Boundary terms in a cluster bound for the t–J–V model on the three-leg ladder at n = 2/3

Spin-½ electrons move on an infinite one-dimensional lattice with sites A, B and C in each cell, and the operators c are projected so that no site is doubly occupied. Each cell's bonds, with the far end's cell offset in brackets, are of three types:
  α (legs): A–A(1), C–C(1), with t = 1, V = 2, J = 0.3
  β (legs): B–B(1), with t = 1, V = 2, J = 0.3
  γ (rungs): A–B, B–C, with t = 0.5, V = 1, J = 0.07
Coordination numbers are 3 for A and C, and 4 for B.

  H = Σ_bonds [−t T_ij + V n_i n_j + J(S_i·S_j − (1/4) n_i n_j)],

with T_ij = Σ_σ (c†_iσ c_jσ + h.c.), n_i = n_i↑ + n_i↓ and S_i the spin at i. There are n = 2/3 electrons per site, or 2 per cell, and e is the ground-state energy per site.

Take the cluster A0 B0 A1 B1 C1 A2 B2, with sites numbered 1 to 7 in that order. Sites are named by position, so B1 is site B of cell 1. Which equalities between the means of equivalent operators raise its lower bound on e most, starting from equal weights?

Bounds are rounded outwards (lower ones down, upper ones up). Gaps and percentages come from the printed numbers.

Averaging a ground state over the lattice's symmetries keeps its energy and gives equivalent terms equal means. The equivalent sites are A ~ C. So if a cluster operator h has the same total coefficient, for each type of term, as one cell of H − μ Σ n_i, then 3e − 2μ = ⟨h⟩, which is at least the lowest level λ of h over all sectors of particle number and Sᶻ. Each bound has its own best μ, and a cluster's means refer to a mixture of the lowest states of h with the right density. The cluster has the bonds α 13 36, β 24 47, γ 12 34 45 67. Equal weights give
  h = −(T_13 + T_36) − 0.5(T_24 + T_47) − 0.25(T_12 + T_34 + T_45 + T_67) + 0.3(S_1·S_3 + S_3·S_6) + 1.925(n_1 n_3 + n_3 n_6) + 0.15(S_2·S_4 + S_4·S_7) + 0.9625(n_2 n_4 + n_4 n_7) + 0.035(S_1·S_2 + S_3·S_4 + S_4·S_5 + S_6·S_7) + (393/800)(n_1 n_2 + n_3 n_4 + n_4 n_5 + n_6 n_7) − μ[0.5(n_1 + n_3 + n_5 + n_6) + (1/3)(n_2 + n_4 + n_7)],
and e ≥ −0.2622 at μ ≈ 2.64. The largest sector has 210 states. Some of the means that should agree are (uncertified)
  T_12 0.200, T_34 0.041, T_45 0.147;
  S_1·S_2 −0.166, S_3·S_4 0.004, S_4·S_5 −0.052;
  n_1 n_2 0.561, n_3 n_4 0.057, n_4 n_5 0.213;
  n_1 0.719, n_3 0.336, n_5 0.993;
  n_2 0.815, n_4 0.220.

Upper bounds come from trial states. Uncorrelated sites, filled at random, have energy 86/75. A Fermi sea with one fixed spin direction on each site in a tripled cell (a net spin of 0.33 per site, densities that differ by up to 0.37 on equivalent sites) gives e ≤ 0.4439. Matrix-product states of bond dimension 16, 40 and 100 give e ≤ 0.4144, 0.3838 and 0.3664. A gap is the distance from a lower bound to 0.3664, relative to the energy 86/75 − 0.3664 ≈ 0.7803 gained over the uncorrelated sites.

If operators F and G are equivalent in the lattice, a multiple of F − G may be added to h, and the best one forces ⟨F⟩ = ⟨G⟩. Below, operators are averaged over the permutations generated by (1 6)(2 7). We write S_ij = ½ c†_i σ c_j + h.c. (σ being the Pauli matrices). For the five types of operator whose means disagree most, among simple ones on up to three orbitals, imposing just the most violated relation gives
  n_5 − n_3, with mean 0.657: e ≥ 0.0177;
  n_2 n_5 − n_1 n_4, with mean 0.634: e ≥ −0.2111;
  n_2 − n_4, with mean 0.595: e ≥ −0.2201;
  n_1 n_2 − n_3 n_4, with mean 0.504: e ≥ −0.1094;
  n_2 n_5 n_7 − n_2 n_3 n_7, with mean 0.430: e ≥ −0.0864.
Each step below makes such trials and keeps the best, reoptimizing all coefficients. An arrow is a translation, and ~ another symmetry.
step | F | G | their sites | ⟨F⟩, ⟨G⟩ before | both after | lower bound | its rise as a share of the starting gap
1 | n_5 | n_3 | C1 ~ A1 | 0.993, 0.336 | 0.649 | 0.0177 | 45%
2 | n_2 | n_4 | B0 → B1 | 0.904, 0.211 | 0.672 | 0.1582 | 22%
3 | n_2 T_45 | n_2 T_34 | B0 B1 C1 ~ B0 A1 B1 | 0.294, 0.020 | 0.067 | 0.1700 | 1.9%
4 | n_4 T_25 | n_2 T_14 | B1 B0 C1 ~ B0 A0 B1 | 0.041, −0.034 | −0.018 | 0.1707 | 0.1%
5 | S_4·S_13 | S_2·S_13 | B1 A0 A1 ~ B0 A0 A1 | 0.001, −0.065 | −0.007 | 0.1716 | 0.1%
6 | n_1 T_24 | n_3 T_24 | A0 B0 B1 ~ A1 B0 B1 | 0.460, 0.428 | 0.439 | 0.1735 | 0.3%
7 | n_2 T_14 | n_4 T_23 | B0 A0 B1 ~ B1 B0 A1 | −0.010, −0.056 | −0.031 | 0.1742 | 0.1%
8 | S_2·S_14 | S_4·S_25 | B0 A0 B1 ~ B1 B0 C1 | 0.018, −0.001 | 0.014 | 0.1746 | 0.1%
9 | n_5 T_24 | n_1 T_24 | C1 B0 B1 ~ A0 B0 B1 | 0.448, 0.440 | 0.443 | 0.1749 | 0.05%

Steps 3, 4, 5, 6, 7, 8 and 9 bring in operators that h did not contain. Rounded to three decimals, the final certificate, at μ = 5.459, adds to h
  2.224(n_5 − n_3) + 1.095(n_2 − n_4) + 0.189(n_2 T_45 − n_2 T_34) + 0.017(n_4 T_25 − n_2 T_14) + 0.092(S_4·S_13 − S_2·S_13) + 0.567(n_1 T_24 − n_3 T_24) + 0.051(n_2 T_14 − n_4 T_23) + 0.125(S_2·S_14 − S_4·S_25) + 0.243(n_5 T_24 − n_1 T_24).
With 0, 1, 2, … electrons the lowest levels are about 0.00, −5.67, −8.82, −10.19, −10.393, −10.393, −10.04, −9.12. The proved minimum gives e ≥ [−10.3933 + 5.459 × 2]/3 = 0.1749.

Optimizing the weights of H's terms imposes 9 relations and gives 0.1736. Whole families add to that:
family | more relations | lower bound | share of that gap closed
+ n_k T_ij | 16 | 0.1754 | 0.9%
+ S_k·S_ij | 16 | 0.1750 | 0.7%
+ T_ij | 2 | 0.1741 | 0.3%
+ n_k S_i·S_j | 16 | 0.1739 | 0.2%
+ the families on up to two orbitals together | 6 | 0.1741 | 0.3%
+ the families on up to three orbitals together | 59 | 0.1762 | 1.3%
The single families' largest mismatches at the optimized weights are n_4 T_25 0.029 against n_2 T_14 −0.049; S_4·S_23 0.021 against S_4·S_25 −0.039; T_25 0.043 against T_14 −0.037; n_1 S_4·S_5 −0.012 against n_5 S_1·S_2 −0.016.
The families n_k n_i n_j, n_i n_j and S_i·S_j, with nine relations in all, gain next to nothing alone and have no row. The last row took 13 s from a warm start, and the nine chosen relations reach 99.7% of its gain over their starting point.

The gap 0.1902 of the best bound splits among the terms of H by the difference of their uncertified means:
term | coefficient per site | mean in the bound | in the best trial state | part of the gap
T_ij on α bonds | −2/3 | 0.6553 | 0.4698 | 0.1237
S_i·S_j on α bonds | 0.2 | −0.2491 | −0.1305 | 0.0237
n_i n_j on α bonds | 77/60 | 0.3355 | 0.4095 | 0.0950
T_ij on β bonds | −1/3 | 0.6470 | 0.5155 | 0.0438
S_i·S_j on β bonds | 0.1 | −0.2461 | −0.0442 | 0.0202
n_i n_j on β bonds | 77/120 | 0.3323 | 0.2665 | −0.0422
T_ij on γ bonds | −1/3 | 0.0452 | 0.1991 | −0.0513
S_i·S_j on γ bonds | 7/150 | −0.0128 | −0.0469 | −0.0016
n_i n_j on γ bonds | 0.655 | 0.4199 | 0.3877 | −0.0211

Result: 0.1762 ≤ e ≤ 0.3664, a gap of 24%. The lower bound comes from adding the families on up to three orbitals together, by a separate certificate that is not shown. The best mean-field energy found, 0.4439, is too high by 0.0775 to 0.2677.